Exactly solvable pieces for the spin-3/2 Heisenberg model on a modulated square lattice, J = (1/3, 1, 1/2, −1/2)

Spins 3/2 sit on an infinite square lattice with a periodic pattern of couplings. Its 2D cell has eight sites (A1, A2, B1 to B4, C, D), and B3(0,1) is B3 shifted by (0,1) cells. Each cell's 16 bonds form four symmetry classes:
class 1, J₁ = 1/3: A1–B2, A1–B3(0,1), A2–B1, A2–B4 (making three-site paths)
class 2, J₂ = 1: B1–C, B2–C, B3–C, B4–C(−1,0) (making four-arm stars)
class 3, J₃ = 1/2: B1–D(0,1), B2–D(1,1), B3–D, B4–D (making four-arm stars)
class 4, J₄ = −1/2: A1–B1, A1–B4(1,1), A2–B2(−1,0), A2–B3 (making three-site paths)
H = Σ J Sᵢ·Sⱼ counts each bond once, with ħ = 1. Bound the ground-state energy per site, e.

Decimal bounds are rounded outwards (lower ones down, upper ones up). Gaps and percentages come from the printed numbers.

Let cₖ be the mean of ⟨S·S⟩ over class k. The classes have 1/2, 1/2, 1/2 and 1/2 bonds per site, so e = (1/6)c₁ + (1/2)c₂ + (1/4)c₃ − (1/4)c₄. An operator inequality on a small piece, averaged over its symmetry copies, constrains c₁, c₂, c₃ and c₄ in any state. Minimizing e under such constraints gives a lower bound. A piece's sites are numbered as listed, and a sum of spins shares its letter with its quantum number.

Single bonds allow −15/4 ≤ c₁, c₂, c₃, c₄ ≤ 9/4, so e ≥ −4, with the optimum c = (−15/4, −15/4, −15/4, 9/4).

Stars.
(a) On the three-arm star {B1, A2, C, D(0,1)}, K = S₂+S₃+S₄ and T = S₁+K give S₁·K = (1/2)T(T+1) − (1/2)K(K+1) − 15/8, with minimum −33/4 at (K, T) = (9/2, 3) (next −27/4 at (7/2, 2), then −21/4 at (5/2, 1)). Its bonds 1–2 (class 1), 1–3 (class 2) and 1–4 (class 3) give c₁ + c₂ + c₃ ≥ −33/4, which the last optimum's −45/4 violates.
(b) On the four-arm star {C, B1, B2, B3, B4(1,0)}, K = S₂+S₃+S₄+S₅ and T = S₁+K give S₁·K = (1/2)T(T+1) − (1/2)K(K+1) − 15/8, with minimum −21/2 at (K, T) = (6, 9/2) (next −9 at (5, 7/2), then −15/2 at (4, 5/2)). Its four bonds of class 2 give 4c₂ ≥ −21/2, which the last optimum's −15 violates.
(c) The four-arm star {D, B3, B4, B1(0,−1), B2(−1,−1)} has the levels of (b). Its four bonds of class 3 give 4c₃ ≥ −21/2, which the last optimum's −15 violates.
By c₄ ≤ 9/4, (a), (b) and (c), e = (1/4)(−c₄) + (1/6)(c₁ + c₂ + c₃) + (1/12)(4c₂) + (1/48)(4c₃) ≥ −9/16 − 11/8 − 7/8 − 7/32 = −97/32, now at c = (−3, −21/8, −21/8, 9/4).

Complete multipartite pieces gain nothing, as c = (−3, −21/8, −21/8, 9/4) still satisfies both inequalities kept for these pieces: c₁ + 2c₂ + c₄ ≥ −12, from equal weights on the square {A1, C, B1, B2} (opposite corners first); and c₁ + 2c₃ + c₄ ≥ −12, from equal weights on the square {A1, D(0,1), B1, B3(0,1)} (opposite corners first).

Trial states give upper bounds.
Point the spins in a plane, with A1 at 0°, A2 at 150°, B1 at 45°, B2 at 105°, B3 at 105°, B4 at 45°, C at 255°, D at 255° in every cell. Then c₁ = (9/4)cos 105°, c₂ = (9/4)cos 150°, c₃ = (9/4)cos 150° and c₄ = (9/4)cos 45°, so e ≤ −1.9562.
Put C and D down and A1, A2, B1, B2, B3 and B4 up in every cell. Then 0 of 4, 4 of 4, 4 of 4 and 0 of 4 bonds are antiparallel, so c = (9/4, −9/4, −9/4, 9/4) and e ≤ −15/8 = −1.875.
On each antiparallel bond, with i up and j down, now apply exp(−2iθ SˣᵢSʸⱼ), and write s = sin θ, u = cos θ. These gates commute, and a partner of spin S shortens a site's mean spin by u^(2S). Summing 2S over a site's partners gives m = 0 (A1, A2), 6 (B1, B2, B3, B4) and 12 (C, D). With g = uᵐ⁻¹, a gated bond's ⟨S·S⟩ is multiplied by gᵢgⱼ + s(gᵢ + gⱼ), and any other's by u^(2S) for each partner that its ends don't share:
  c₁ = (9/4)u⁶
  c₂ = −(9/4)u¹⁶ − (9/4)su⁵ − (9/4)su¹¹
  c₃ = −(9/4)u¹⁶ − (9/4)su⁵ − (9/4)su¹¹
  c₄ = (9/4)u⁶
At s = 0.11, c ≈ (2.1693, −2.5128, −2.5128, 2.1693) and e ≤ −2.0653.

Each row keeps the pieces above it, except in the last column. Gaps run from the exact fractions above to the −2.0653 of the gated state, relative to its magnitude.
pieces added | inequalities kept for these pieces (the strongest for each left side) | e ≥ | gap | e ≥ from these and single bonds
single bonds | 8 | −4.0000 | 94% | −4.0000
stars | 17 | −3.0313 | 47% | −3.0313
complete multipartite pieces | 2 | −3.0313 | 47% | −4.0000
Of the inequalities kept in all rows together, 14 aren't printed above, as no bound in the table needs them.

So −3.0313 ≤ e ≤ −2.0653. The gated state leaves slack 0.0807 in c₄ ≤ 9/4, 5.3937 in (a), 0.4488 in (b) and 0.4488 in (c). Multiplied by 1/4, 1/6, 1/12 and 1/48, that is 2%, 93%, 4% and 1% of the gap of 0.9660. With e ≤ −2.0653, single bonds and the lettered inequalities force −2.625 ≤ c₂ ≤ −0.443; −2.625 ≤ c₃ ≤ 1.739; c₄ ≥ −1.614.